A moment hierarchy for spins 3/2 on an elongated pentagonal pyramid

All 11 sites have spin s = 3/2. H = Σ J Sᵢ·Sⱼ over 20 bonds:
J = 1 on the path 1–2–…–5, the path 6–7–…–10, 1–5, 1–6, 1–11, 2–7, 2–11, 3–8, 3–11, 4–9, 4–11, 5–10, 5–11, 6–10
It has 4,194,304 states and 10 site symmetries. Enclose its ground-state energy E₀.

Bounds are rounded outwards (lower ones down, upper ones up). Gaps and percentages come from the printed bounds.

Luttinger–Tisza. As a matrix, J + diag(μ) ⪰ 0 for μ = 2.65 on {1…5}, 2.6 on {6…10} and 1.13 on {11}. Then H + ½Σ μSᵢ² is a sum of squares, and E₀ ≥ −½Σ μ s(s+1) = −½(5×2.65×3.75 + 5×2.6×3.75 + 1.13×3.75) ≥ −51.338. With s² instead, unentangled states have ⟨H⟩ ≥ −30.803.

Or split H into solvable pieces and their symmetry images, and add up the minima. S(A) sums the spins on the sites A:
  0.25 S₁·S(2,5,6) ≥ −0.25×(3/2)×(9/2 + 1) = −2.0625; likewise S₂·S(1,3,7), S₃·S(2,4,8), S₄·S(3,5,9) and S₅·S(1,4,10)
  0.5 S₆·S(1,7,10) ≥ −0.5×(3/2)×(9/2 + 1) = −4.125; likewise S₇·S(2,6,8), S₈·S(3,7,9), S₉·S(4,8,10) and S₁₀·S(5,6,9)
  0.25 S(1,2,11)² ≥ 0.25×(1/2)×(3/2) = 0.1875; likewise S(1,5,11)², S(2,3,11)², S(3,4,11)² and S(4,5,11)²
  0.25 S₁·S₆ ≥ −0.25×(3/2)×(3/2 + 1) = −0.9375; likewise S₂·S₇, S₃·S₈, S₄·S₉ and S₅·S₁₀
Pairs in several pieces get their full J: 0.5 + 2×0.25 = 1 on 1–2, 1–6; 2×0.5 = 1 on 1–11, 6–7 (and pairs equivalent by symmetry). Subtract the squares' s(s+1) terms, 3.75×3.75 = 14.0625. So E₀ ≥ −5×2.0625 − 5×4.125 + 5×0.1875 − 5×0.9375 − 14.0625 = −48.75. Luttinger–Tisza's optimum would make 0.5 S₆·S(1,7,10) ≈ −4.86, below its minimum.

From above, couple spins of sizes a and b to c (a ⊗ b → c), step by step. In a coupled state Sᵢ acts as gᵢS(A) (projection theorem), with g = 1 at first. Joining A to B adds the energy K times the product S(A)·S(B), where K = Σ J gᵢgⱼ over the bonds between them:
  Align S(1,7) to 3: g = 1/2.
  Align S(2,6) to 3: g = 1/2.
  Align S(3,5) to 3: g = 1/2.
  Align S(4,8,10) to 9/2: g = 1/3.
  S(4,8,10) with S₉, 9/2 ⊗ 3/2 → 3: product (12 − 24.75 − 3.75)/2 = −8.25, K = 3×1×(1/3) = 1, energy −8.25; g scales by (24.75 − 8.25)/12 = 11/8 and −3/8.
  S(4,8,9,10) with S₁₁, 3 ⊗ 3/2 → 9/2: product (24.75 − 12 − 3.75)/2 = 4.5, K = 1×(11/24) = 11/24, energy 2.0625; g scales by (12 + 4.5)/24.75 = 2/3 and 1/3.
  S(1,7) with S(2,6), 3 ⊗ 3 → 1: product (2 − 12 − 12)/2 = −11, K = 4×1×(1/2)×(1/2) = 1, energy −11; g scales by 1/2 and 1/2.
  S(3,5) with S(4,8,9,10,11), 3 ⊗ 9/2 → 3/2: product (3.75 − 12 − 24.75)/2 = −16.5, K = 4×1×(11/36)×(1/2) + 2×1×(1/3)×(1/2) = 17/18, energy −187/12; g scales by (12 − 16.5)/3.75 = −6/5 and 11/5.
  S(1,2,6,7) with S(3,4,5,8,9,10,11), 1 ⊗ 3/2 → 1/2: product (0.75 − 2 − 3.75)/2 = −2.5, K = 2×1×(−3/5)×(1/4) + 2×1×(1/4)×(11/15) + 2×1×(1/4)×(121/180) = 29/72, energy −145/144.
So E₀ ≤ −8.25 + 2.0625 − 11 − 187/12 − 145/144 = −304/9, with S = 1/2.

Matrix-product states of spin 1/2 keeping 10, 30, 100 and 300 multiplets (4 s) certify E₀ ≤ −37.091, −37.744, −37.858 and −37.859. From below, minimize ⟨H⟩ over moments that obey ⟨O†O⟩ ≥ 0 for O in a growing span of operators, and two commutator conditions that any ground state meets. Quadratics are Sᵢ·Sⱼ, Sᵢ×Sⱼ and the symmetric traceless tensors SᵢᵃSⱼᵇ (also with i = j). Gaps are relative to the best trial energy, −37.859:
  the identity and the 11 spins, which is Luttinger–Tisza with the best μ (9 moments, <0.1 s): E₀ ≥ −51.213, gap 35%
  + quadratics on the 20 bonds (92 moments, <0.1 s): E₀ ≥ −39.608, gap 4.6%
  + quadratics on 45 pairs within distance 2 (187 moments, 0.2 s): E₀ ≥ −39.408, gap 4.1%
  + quadratics on all 55 pairs (189 moments, 0.2 s): E₀ ≥ −39.316, gap 3.8%
  + ⟨[H, Sᵢ·Sⱼ×Sₖ]⟩ = 0 (189 moments, 0.2 s): E₀ ≥ −39.304, gap 3.8%
  + ⟨[O†, [H, O]]⟩ ≥ 0 (189 moments, 0.6 s): E₀ ≥ −39.033, gap 3.1%
  + Sᵢ(Sⱼ·Sₖ) and Sᵢ·Sⱼ×Sₖ on connected sites (1282 moments, 2 s): E₀ ≥ −38.438, gap 1.5%
So −3.4944 ≤ E₀/11 ≤ −3.4417. Entanglement gains at least −30.803 + 37.859 = 7.056, and the enclosure's width, 0.579, is 8.2% of that.

The quadratics gain 11.897 in reaching −39.316. That bound falls to −40.275 (8% of the gain lost) without Sᵢ·Sⱼ, falls to −46.981 (64% of the gain lost) without Sᵢ×Sⱼ and falls to −39.341 (under 1% of the gain lost) without the tensors.

Uncertified mean ⟨Sᵢ·Sⱼ⟩ in the last relaxation (trial state in brackets), for 50 of the 55 pairs:
  distance 1: −1.85 (−1.94) on 5 pairs like 1–2, −2.75 (−2.75) on 5 pairs like 1–6, −0.86 (−0.68) on 5 pairs like 1–11, −2.23 (−2.20) on 5 pairs like 6–7
  distance 2: 0.77 (0.70) on 5 pairs like 1–3, 1.67 (1.67) on 10 pairs like 1–7, 0.66 (0.66) on 5 pairs like 6–8
  distance 3: −0.67 (−0.67) on 10 pairs like 1–8
The pieces' gap of 29% arises as the trial state's unrounded correlations give 0.25 S₁·S(2,5,6) ≈ −1.66 against −2.0625, 0.5 S₆·S(1,7,10) ≈ −3.57 against −4.125, 0.25 S(1,2,11)² ≈ 1.16 against 0.1875 and 0.25 S₁·S₆ ≈ −0.69 against −0.9375.

With ⟨H⟩ at most the trial energy, quadratics and commutators certify that in any ground state ⟨Sᵢ·Sⱼ⟩, averaged over the 5 pairs like 1–11, is in [−1.24, −0.28], out of [−3.75, 2.25]. Likewise S(S+1) ≤ 5, so the total spin is at most 3/2.